16 particles with the Coulomb repulsion 1/r in a periodic 3D cell

16 identical classical particles lie in a periodic cell of volume 16, which is a cube. They and their images interact by v(r) = 1/r, in a uniform neutralizing background. Enclose e₀, the least value of the energy per particle e.

Bounds, including the one on the difference from the infinite crystal, are rounded outwards (lower ones down, upper ones up). Gaps come from the printed bounds.

The edges are 2.52, 2.52, 2.52, and the wave exp(2πik·x) with indices (n₁ n₂ n₃) has k² = q/6.35, where q = n₁² + n₂² + n₃². Take Ewald's split v = s + w with s = erfc(√π r)/r, and let a hat denote the Fourier transform. Then e = b + ½ Σ s(r) + ½ Σ m ŵ(k). The first sum is over a particle's partners and images, averaged over particles, and the second over k ≠ 0, with m = |Σ exp(2πik·x)|²/256. The constant is b = [−ŝ(0) − w(0)]/2 = −1.5. Both sums are nonnegative, and a particle's own images give 3.19×10⁻¹⁰, so e₀ ≥ −1.5000.

A Bravais lattice fits if its reciprocal basis has integer indices with determinant ±16. The best found are:
basis | q | first three r (partners) | ½ Σ s | ½ Σ m ŵ | e, at most
(2 0 2) (0 2 2) (0 2 −2) | 8, 8, 8 | 1.091 (8), 1.26 (6), 1.782 (12) | 0.02667373 | 0.02909552 | −1.44423075
(1 −2 1) (0 2 2) (2 2 0) | 6, 8, 8 | 1.045 (4), 1.091 (4), 1.26 (2) | 0.030504 | 0.034970 | −1.43452
(1 −1 −2) (2 −1 1) (2 2 0) | 6, 6, 8 | 0.932 (2), 1.045 (2), 1.091 (2) | 0.03841 | 0.04291 | −1.4186
(1 −2 −1) (1 2 −1) (1 0 3) | 6, 6, 10 | 0.891 (2), 1.179 (8), 1.26 (2) | 0.0408 | 0.0433 | −1.4159
None of 304 numerical descents beats the first.

Following Delsarte and Yudin, move a function g(x) = Σ g_k cos(2πk·x)/16 from the first sum to the second. Both stay nonnegative if g lies below s summed over images and g_k ≥ −ŵ(k), and the bound rises by [g₀ − g(0)]/2. Linear programs find g, and Taylor bounds on boxes prove the inequality. Gaps are relative to the 0.0558 between b and the upper bound. Unused waves have g_k = 0, so their ½ Σ m ŵ is dropped, which is listed for the best trial on the same scale. The relaxed (dual) optimum can give an unused wave an impossible m ≤ −0.002, and the first with k² < 5.5 is named.
q up to | waves | lower bound | gap | dropped | violated | seconds
2 | 18 | −1.4926 | 87% | 52% | m(1 1 1) = −0.50 | 0.2
4 | 32 | −1.4779 | 60% | 52% | m(2 1 0) = −0.13 | 0.2
6 | 80 | −1.4734 | 52% | 52% | – | 0.2
14 | 250 | −1.444580 | 0.63% | 0.26% | m(4 1 0) = −0.026 | 0.4 (second of two passes)
22 | 460 | −1.44423790 | 0.013% | under 0.1% | – | 0.4 (second of two passes)
30 | 738 | −1.44423087 | 0.00022% | under 0.1% | – | 0.2 (second of two passes)
So −1.44423087 ≤ e₀ ≤ −1.44423075. The smallest gaps also reflect the solver's tolerance, which tightens from row to row.

Some waves of the best certificate, with m averaged over those related by symmetry (uncertified; 0 means zero within the solvers' tolerance):
indices | number | q | k | ŵ | ŵ + g_k | m, relaxed | m, trial
(1 0 0) | 6 | 1 | 0.397 | 1.23 | 1.23 | 0 | 0
(1 1 0) | 12 | 2 | 0.561 | 0.376 | 0.353 | 0 | 0
(1 1 1) | 8 | 3 | 0.687 | 0.153 | 0.124 | 0 | 0
(2 0 0) | 6 | 4 | 0.794 | 0.0698 | 0.0446 | 0 | 0
(2 1 0) | 24 | 5 | 0.887 | 0.0341 | 0.0108 | 0 | 0
(2 1 1) | 24 | 6 | 0.972 | 0.0173 | 7.2×10⁻⁶ | 0 | 0
(2 2 0) | 12 | 8 | 1.122 | 0.00483 | 0 | 1 | 1
(2 2 1) | 24 | 9 | 1.191 | 0.00262 | 6.8×10⁻⁶ | 0 | 0
(3 0 0) | 6 | 9 | 1.191 | 0.00262 | 1.1×10⁻⁵ | 0 | 0
(3 1 0) | 24 | 10 | 1.255 | 0.00143 | 3.1×10⁻⁶ | 0 | 0
(3 1 1) | 24 | 11 | 1.316 | 0.000795 | 0.00056 | 0 | 0

The infinite bcc crystal has e = −1.44423075. The trial matches that, and nothing in this cell is more than 1.2×10⁻⁷ lower.